A trapped particle with a non-parabolic dispersion

(a) A particle on the line has the energy K + x², with ħ = 1 and K = √(1 + p²), where p is its momentum. Enclose its lowest level, written E₀.
(b) As in (a), with K = 4√(1 + p²).
(c) As in (a), with K = 9√(1 + p²).

Bounds are rounded outwards (lower ones down, upper ones up). Gaps and percentages come from the rounded numbers as printed.

(a) In momentum space the trap acts as the kinetic energy and K as the potential. Renaming p as x gives H = −d²/dx² + V. Here V = √(1 + x²). The ground state has no node, so work among even states. Put y = 1/√(1 + x²) ∈ (0, 1], so that y′ = −xy³, x² = 1/y² − 1 and V = 1/y.

For real W(x), integrating ‖ψ′ + Wψ‖² by parts gives H = A†A + U, with A = d/dx + W and U = V + W′ − W². As A†A ≥ 0, E₀ ≥ inf U, and a number lies under U if the difference can be written with no negative term.

With W = axy, U = 1/y − a² + a²y² + ay³, and inf U is largest near a = 0.599. For W = xy/2,
  W′ = y³/2 and W² = 1/4 − y²/4
  U = 1/y − 1/4 + y²/4 + y³/2
  y(U − 113/80) = 1 − 133y/80 + y³/4 + y⁴/2 = (y − 5/6)²(292/225 + 13y/12 + y²/2) + (289/1800)(y − 40/51)² ≥ 0
so E₀ ≥ 113/80 > 1.412.

With W = x(ay + by²), U = 1/y − a² − 2aby + (a² − b² − b)y² + (2ab + a)y³ + (b² + 2b)y⁴, and inf U is largest near a = 1.24 and b = −0.680. For W = x(19y/16 − 5y²/8),
  W′ = 5y²/8 + 19y³/16 − 5y⁴/4 and W² = 361/256 − 95y/64 − 261y²/256 + 95y³/64 − 25y⁴/64
  U = 1/y − 361/256 + 95y/64 + 421y²/256 − 19y³/64 − 55y⁴/64
  y(U − 31/20) = 1 − 3789y/1280 + 95y²/64 + 421y³/256 − 19y⁴/64 − 55y⁵/64 = (y − 2/3)²[(1 − y)(563/256 + 221y/96 + 55y²/64) + 223/6912] + (1/32)(y − 1/2)² + 13/31104 + 71y/103680 ≥ 0
so E₀ ≥ 31/20 = 1.55.

Upper bound. The mean energy of any trial state is at least E₀. Take ψ = φ = y², so that ψ′/φ = −2xy². Averaging over the normalized φ², ⟨yⁿ⁺²⟩/⟨yⁿ⟩ = (n + 3)/(n + 4) and ⟨y⟩ = 8/(3π) (a ratio of beta functions), so ⟨1/y⟩ = 4/π, ⟨y²⟩ = 3/4 and ⟨y⁴⟩ = 5/8. Then
  kinetic = ⟨4y² − 4y⁴⟩ = 3 − 5/2 = 1/2
  potential = ⟨1/y⟩ = 4/π
and E₀ ≤ 1/2 + 4/π < 1.774.

So 1.550 ≤ E₀ ≤ 1.774, a gap of 37% of the zero-point energy (0.602). Numerically (uncertified) E₀ ≈ 1.6022. On the same scale the lower bounds 1.412 and 1.550 miss it by 32% and 8.7%, and the upper by 29%.

(b) Here V = 4√(1 + x²). Put y = 1/√(1 + x²) ∈ (0, 1], so that y′ = −xy³, x² = 1/y² − 1 and V = 4/y.

With W = axy, U = 4/y − a² + a²y² + ay³, and inf U is largest near a = 1.24. For W = 4xy/3,
  W′ = 4y³/3 and W² = 16/9 − 16y²/9
  U = 4/y − 16/9 + 16y²/9 + 4y³/3
  y(U − 406/81) = 4 − 550y/81 + 16y³/9 + 4y⁴/3 = (y − 5/6)²(155/27 + 4y + 4y²/3) + 13/972 ≥ 0
so E₀ ≥ 406/81 > 5.01.

Upper bound. Take ψ = φ = y³, so that ψ′/φ = −3xy². Averaging over the normalized φ², ⟨yⁿ⁺²⟩/⟨yⁿ⟩ = (n + 5)/(n + 6) and ⟨y⟩ = 128/(45π) (a ratio of beta functions), so ⟨1/y⟩ = 32/(9π), ⟨y²⟩ = 5/6 and ⟨y⁴⟩ = 35/48. Then
  kinetic = ⟨9y² − 9y⁴⟩ = 15/2 − 105/16 = 15/16
  potential = ⟨4/y⟩ = 128/(9π)
and E₀ ≤ 15/16 + 128/(9π) < 5.47.

So 5.01 ≤ E₀ ≤ 5.47, a gap of 36% of the zero-point energy (1.28). Numerically (uncertified) E₀ ≈ 5.284. On the same scale the lower bound misses it by 21%, and the upper by 15%.

(c) Here V = 9√(1 + x²). Put y = 1/√(1 + x²) ∈ (0, 1], so that y′ = −xy³, x² = 1/y² − 1 and V = 9/y.

With W = axy, U = 9/y − a² + a²y² + ay³, and inf U is largest near a = 1.90. For W = 2xy,
  W′ = 2y³ and W² = 4 − 4y²
  U = 9/y − 4 + 4y² + 2y³
  y(U − 171/16) = 9 − 235y/16 + 4y³ + 2y⁴ = (y − 7/8)²(47/32 + 15y/2 + 2y²) + (81/8)(y − 127/144)² ≥ 0
so E₀ ≥ 171/16 > 10.687.

With W = x(ay + by²), U = 9/y − a² − 2aby + (a² − b² − b)y² + (2ab + a)y³ + (b² + 2b)y⁴, and inf U is largest near a = 3.72 and b = −1.78. For W = x(15y/4 − 29y²/16),
  W′ = 29y²/16 + 15y³/4 − 29y⁴/8 and W² = 225/16 − 435y/32 − 2759y²/256 + 435y³/32 − 841y⁴/256
  U = 9/y − 225/16 + 435y/32 + 3223y²/256 − 315y³/32 − 87y⁴/256
  y(U − 175/16) = 9 − 25y + 435y²/32 + 3223y³/256 − 315y⁴/32 − 87y⁵/256 = (1 − y)[(y − 4/5)²(527/50 + 13731y/1280 + 87y²/256) + 4(y − 3/4)² + (11/2500 − 3y/2000)] ≥ 0
so E₀ ≥ 175/16 > 10.937.

Upper bound. Take ψ = φ = y³, so that ψ′/φ = −3xy². Averaging over the normalized φ², ⟨yⁿ⁺²⟩/⟨yⁿ⟩ = (n + 5)/(n + 6) and ⟨y⟩ = 128/(45π) (a ratio of beta functions), so ⟨1/y⟩ = 32/(9π), ⟨y²⟩ = 5/6 and ⟨y⁴⟩ = 35/48. Then
  kinetic = ⟨9y² − 9y⁴⟩ = 15/2 − 105/16 = 15/16
  potential = ⟨9/y⟩ = 32/π
and E₀ ≤ 15/16 + 32/π < 11.124.

So 10.937 ≤ E₀ ≤ 11.124, a gap of 9.4% of the zero-point energy (1.98). Numerically (uncertified) E₀ ≈ 10.9783. On the same scale the lower bounds 10.687 and 10.937 miss it by 15% and 2.1%, and the upper by 7.4%.